Density-matrix bounds for FCC⁻ as C1–C2–F bends, (8e, 8o)

The model geometry is linear, with these bond lengths in Å: C1–C2 1.25; C2–F 1.33. From there the angle C1–C2–F is set to θ = 90°, 105°, 120°, 135°, 150°, 165° and 180°. At each point H is the Coulomb Hamiltonian of 8 electrons in the 8 natural orbitals of a ¹A′ CASSCF/cc-pVDZ solution, with 7 inner orbitals (6 a′, 1 a″) kept full. This finite model is defined by its integrals in double precision, and its lower bounds say nothing about the continuum.

Orbitals at 165° (Cs labels; main atomic weights):
1 (a′): σ(C1–C2, C2–F); C2 2s 39%, C1 2p 33%
2 (a′): σ(C1–C2, C2–F); F 2p 47%, C2 2p 30%
3 (a″): π(C1–C2); C2 2p 55%, C1 2p 45%
4 (a′): in-plane π(C1–C2); C2 2p 53%, C1 2p 43%
5 (a′): in-plane π*(C1–C2); C1 2p 52%, C2 2p 36%
6 (a″): π*(C1–C2); C1 2p 54%, C2 2p 43%
7 (a′): σ*(C1–C2, C2–F); C2 2s 42%, C1 2p 17%, C2 2p 16%
8 (a′): σ*(C1–C2, C2–F); C2 2p 41%, C1 2p 18%, C1 2s 17%, non-valence 12%

E(θ) is H's lowest singlet eigenvalue, in millihartree (mEh) from −175.029 hartree. The correlation energy will mean its depth below the restricted Hartree–Fock solution of H that is reached from Φ, the closed-shell determinant of these orbitals with most weight in that state. How do the lower bounds hold up along this path, and do MP2 or coupled cluster fall below them?

Energy bounds are rounded outwards (lower ones down, upper ones up), and MP2, CCSD and CCSD(T) energies towards E. The bounds' gaps, and the percentages that follow, come from the printed numbers.

⟨H⟩ is linear in the one- and two-electron density matrices (the moments), so its minimum under conditions that every state obeys is a lower bound, here certified in interval arithmetic. The minimizing moments are called the optimum. With annihilators a, occupations n = a†a and their total N, ⟨B†B⟩ ≥ 0 for any linear combination B of monomials aa (D), a†a† (Q) or a†a (G). For aaa (T1) or a†aa (T2), the three-electron terms cancel in ⟨B†B + BB†⟩ ≥ 0. The moments are spin-invariant, and obey the sum rules ⟨X(N − 8)⟩ = ⟨XS_z⟩ = 0 for X = 1 or a†a.

Full CI gives the trial state Ψ (¹A′), which is numerically exact, so the gaps below are the lower bounds' own slack.
θ | natural occupations | weight of Φ | correlation energy | E ≤
90° | 1.99 1.97 1.97 1.95 0.06 0.03 0.02 0.02 | 0.94 | 101 | −13.901
105° | 1.99 1.98 1.94 1.92 0.08 0.06 0.02 0.01 | 0.92 | 119 | −57.367
120° | 1.99 1.98 1.94 1.91 0.09 0.06 0.02 0.01 | 0.91 | 129 | −91.589
135° | 1.98 1.98 1.94 1.91 0.09 0.06 0.02 0.01 | 0.91 | 132 | −113.046
150° | 1.98 1.98 1.94 1.93 0.08 0.06 0.03 0.01 | 0.92 | 132 | −124.909
165° | 1.98 1.98 1.94 1.94 0.06 0.06 0.03 0.01 | 0.92 | 130 | −130.508
180° | 1.98 1.98 1.94 1.94 0.06 0.06 0.03 0.01 | 0.92 | 130 | −132.117

Lower bounds, with each gap as a share of the correlation energy:
θ | DQ | DQG | DQG+T1 | DQG+T1+T2
90° | −499 (480%) | −29.54 (15%) | −18.84 (4.9%) | −14.295 (0.39%)
105° | −619 (472%) | −73.73 (14%) | −63.17 (4.9%) | −58.090 (0.61%)
120° | −648 (431%) | −107.30 (12%) | −97.31 (4.4%) | −92.379 (0.61%)
135° | −664 (417%) | −127.47 (11%) | −118.45 (4.1%) | −113.843 (0.60%)
150° | −677 (418%) | −137.83 (9.8%) | −129.96 (3.8%) | −125.695 (0.60%)
165° | −688 (429%) | −142.17 (9.0%) | −135.25 (3.6%) | −131.271 (0.59%)
180° | −693 (431%) | −143.29 (8.6%) | −136.74 (3.6%) | −132.868 (0.58%)
mean seconds | 0.1 | 0.2 | 0.6 | 4.2

Next is the DQG optimum, uncertified. An eigenvalue is the least value of a condition's mean square over B with coefficients of norm 1 (– if above −10⁻⁵).
θ | DQG gap | largest difference from Ψ's occupations | T1 eigenvalue | T2 eigenvalue | gap closed by T1
90° | 15.639 | 0.010 | −0.0083 | −0.013 | 68%
105° | 16.363 | 0.016 | −0.010 | −0.014 | 65%
120° | 15.711 | 0.018 | −0.010 | −0.013 | 64%
135° | 14.424 | 0.017 | −0.0096 | −0.012 | 63%
150° | 12.921 | 0.015 | −0.0083 | −0.010 | 61%
165° | 11.662 | 0.010 | −0.0069 | −0.0091 | 59%
180° | 11.173 | 0.0076 | −0.0062 | −0.0089 | 59%

At 90°, Ψ has the leading weights |22220000⟩ 0.941, |22202000⟩ 0.016, |22111100⟩ 0.0076 (digits are occupations of that point's natural orbitals, in order). The DQG optimum violates T1, for example on orbitals 3 [on C2], 4 [π(C1–C2)], 5 [π*(C1–C2)], 6 [mixed] and 7 [in-plane π*(C1–C2)]. Take B₁ = a₇↑a₆↑a₄↑ and B₂ = a₇↑a₅↑a₃↑ (braces are anticommutators).
rounded mean of | Ψ | DQG
{B₁†, B₁} = n₄↑n₆↑n₇↑ + (1−n₄↑)(1−n₆↑)(1−n₇↑) = 1 − n₄↑ − n₆↑ − n₇↑ + n₄↑n₆↑ + n₄↑n₇↑ + n₆↑n₇↑ | 0.0232 | 0.0264
{B₂†, B₂} = n₃↑n₅↑n₇↑ + (1−n₃↑)(1−n₅↑)(1−n₇↑) | 0.0083 | 0.0054
{B₁†, B₂} = [n₇↑ + (1−n₇↑)]a†₄↑a†₆↑a₅↑a₃↑ = a†₄↑a†₆↑a₅↑a₃↑ | 0.0116 | 0.0139
In the last column the cross term's size exceeds the Cauchy–Schwarz limit √(0.0264×0.0054) = 0.0119. For B = B₁ − 2B₂, ⟨B†B + BB†⟩ = 0.0264 + 4×0.0054 − 4×0.0139 = −0.0076, against 0.0100 in Ψ. Alone, this 2×2 block, the better of two tried, gives E ≥ −29.44, closing 0.6% of the gap.

At 105°, where the DQG gap is largest in mEh, Ψ has the leading weights |22220000⟩ 0.916, |22202000⟩ 0.020, |22111100⟩ 0.019. The DQG optimum violates T2, for example on orbitals 3 [π(C1–C2)], 4 [mixed] and 6 [π*(C1–C2)]. Take B₁ = a†₆↓a₆↑a₃↑ and B₂ = a†₄↓a₄↑a₃↑.
rounded mean of | Ψ | DQG
{B₁†, B₁} = n₃↑n₆↑(1−n₆↓) + (1−n₃↑)(1−n₆↑)n₆↓ = n₆↓ + n₃↑n₆↑ − n₃↑n₆↓ − n₆↑n₆↓ | 0.0046 | 0.0032
{B₂†, B₂} = n₃↑n₄↑(1−n₄↓) + (1−n₃↑)(1−n₄↑)n₄↓ | 0.0057 | 0.0017
{B₁†, B₂} = [n₃↑ + (1−n₃↑)]a†₄↓a†₆↑a₆↓a₄↑ = a†₄↓a†₆↑a₆↓a₄↑ | 0.0031 | 0.0055
In the last column the cross term's size exceeds the Cauchy–Schwarz limit √(0.0032×0.0017) = 0.0023. For B = B₁ − B₂, ⟨B†B + BB†⟩ = 0.0032 + 0.0017 − 2×0.0055 = −0.0061, against 0.0041 in Ψ. Alone, this 2×2 block gives E ≥ −73.62, closing 0.7% of the gap.

That optimum also violates T1, for example on orbitals 4 [mixed], 5 [nonbonding] and 6 [π*(C1–C2)]. Take B₁ = a₆↓a₅↑a₄↑ and B₂ = a₆↑a₅↑a₄↓.
rounded mean of | Ψ | DQG
{B₁†, B₁} = n₄↑n₅↑n₆↓ + (1−n₄↑)(1−n₅↑)(1−n₆↓) = 1 − n₄↑ − n₅↑ − n₆↓ + n₄↑n₅↑ + n₄↑n₆↓ + n₅↑n₆↓ | 0.0049 | 0.0035
{B₂†, B₂} = n₄↓n₅↑n₆↑ + (1−n₄↓)(1−n₅↑)(1−n₆↑) | 0.0059 | 0.0009
{B₁†, B₂} = [n₅↑ + (1−n₅↑)]a†₄↑a†₆↓a₆↑a₄↓ = a†₄↑a†₆↓a₆↑a₄↓ | 0.0031 | 0.0055
In the last column the cross term's size exceeds the Cauchy–Schwarz limit √(0.0035×0.0009) = 0.0018. For B = B₁ − B₂, ⟨B†B + BB†⟩ = 0.0035 + 0.0009 − 2×0.0055 = −0.0066, against 0.0046 in Ψ. Alone, this 2×2 block gives E ≥ −73.65, closing 0.5% of the gap.

At 165°, Ψ has the leading weights |22220000⟩ 0.921, |22111100⟩ 0.017, |22202000⟩ 0.016. The DQG optimum violates T1, for example on orbitals 1 [σ(C1–C2, C2–F)], 4 [in-plane π(C1–C2)], 5 [in-plane π*(C1–C2)] and 6 [π*(C1–C2)]. Take B₁ = a₆↑a₅↑a₁↑ and B₂ = a₆↑a₅↑a₄↑.
rounded mean of | Ψ | DQG
{B₁†, B₁} = n₁↑n₅↑n₆↑ + (1−n₁↑)(1−n₅↑)(1−n₆↑) = 1 − n₁↑ − n₅↑ − n₆↑ + n₁↑n₅↑ + n₁↑n₆↑ + n₅↑n₆↑ | 0.0103 | 0.0052
{B₂†, B₂} = n₄↑n₅↑n₆↑ + (1−n₄↑)(1−n₅↑)(1−n₆↑) | 0.0014 | 0.0004
{B₁†, B₂} = [n₅↑n₆↑ − (1−n₅↑)(1−n₆↑)]a†₁↑a₄↑ = −(1 − n₅↑ − n₆↑)a†₁↑a₄↑ | −0.0015 | −0.0035
In the last column the cross term's size exceeds the Cauchy–Schwarz limit √(0.0052×0.0004) = 0.0014. For B = B₁ + 2B₂, ⟨B†B + BB†⟩ = 0.0052 + 4×0.0004 − 4×0.0035 = −0.0072, against 0.0099 in Ψ. Alone, this 2×2 block gives E ≥ −142.12, closing 0.4% of the gap.

That optimum also violates T2, for example on orbitals 1 [σ(C1–C2, C2–F)], 3 [π(C1–C2)], 4 [in-plane π(C1–C2)], 5 [in-plane π*(C1–C2)] and 6 [π*(C1–C2)]. Take B₁ = a†₆↓a₄↑a₁↑, B₂ = a†₃↓a₅↑a₁↑ and B₃ = a†₃↓a₅↑a₄↑.
rounded mean of | Ψ | DQG
{B₁†, B₁} = n₁↑n₄↑(1−n₆↓) + (1−n₁↑)(1−n₄↑)n₆↓ = n₆↓ + n₁↑n₄↑ − n₁↑n₆↓ − n₄↑n₆↓ | 0.9403 | 0.9390
{B₂†, B₂} = n₁↑(1−n₃↓)n₅↑ + (1−n₁↑)n₃↓(1−n₅↑) | 0.0131 | 0.0098
{B₃†, B₃} = (1−n₃↓)n₄↑n₅↑ + n₃↓(1−n₄↑)(1−n₅↑) | 0.0020 | 0.0008
{B₁†, B₂} = [n₁↑ + (1−n₁↑)]a†₃↓a†₄↑a₆↓a₅↑ = a†₃↓a†₄↑a₆↓a₅↑ | 0.0767 | 0.0860
{B₁†, B₃} = [n₄↑ + (1−n₄↑)]a†₁↑a†₃↓a₆↓a₅↑ = a†₁↑a†₃↓a₆↓a₅↑ | −0.0030 | −0.0030
{B₂†, B₃} = [(1−n₃↓)n₅↑ − n₃↓(1−n₅↑)]a†₁↑a₄↑ = −(n₃↓ − n₅↑)a†₁↑a₄↑ | −0.0015 | −0.0035
For B = B₁ − 8B₂ − 9B₃, the last column gives ⟨B†B + BB†⟩ = 0.9390 + 64×0.0098 + 81×0.0008 − 16×0.0860 + 18×0.0030 − 144×0.0035 = −0.1950, against 0.5515 in Ψ. Alone, this 3×3 block gives E ≥ −142.13, closing 0.3% of the gap.

MP2, CCSD (iterated from the CISD amplitudes) and CCSD(T) are floating-point values for the same H, on the restricted Hartree–Fock solution that Φ relaxes to.
θ | HOMO–LUMO gap (hartree) | MP2 | CCSD | CCSD(T)
90° | 0.74 | 4.9 | −12.55 | −13.47
105° | 0.59 | −33.0 | −54.7 | −56.64
120° | 0.57 | −69.1 | −89.1 | −90.68
135° | 0.60 | −93.9 | −111.10 | −111.99
150° | 0.65 | −107.9 | −123.29 | −123.81
165° | 0.71 | −114.5 | −129.08 | −129.43
180° | 0.76 | −116.4 | −130.74 | −131.06
All the values shown lie above the upper bounds, and so above E.

One point's lower bound and another's upper bound enclose E(90°) − E(180°), which the trial energies put at 118.216.
conditions | at least | at most | width over that
DQG | −29.54 − (−132.117) = 102.577 | −13.901 − (−143.29) = 129.389 | 23%
DQG+T1 | −18.84 − (−132.117) = 113.277 | −13.901 − (−136.74) = 122.839 | 8.1%
DQG+T1+T2 | −14.295 − (−132.117) = 117.822 | −13.901 − (−132.868) = 118.967 | 0.97%
DQG+T1+T2 proves that 180° is the lowest of these points in this orbital space, whereas DQG+T1 cannot rule out 165°.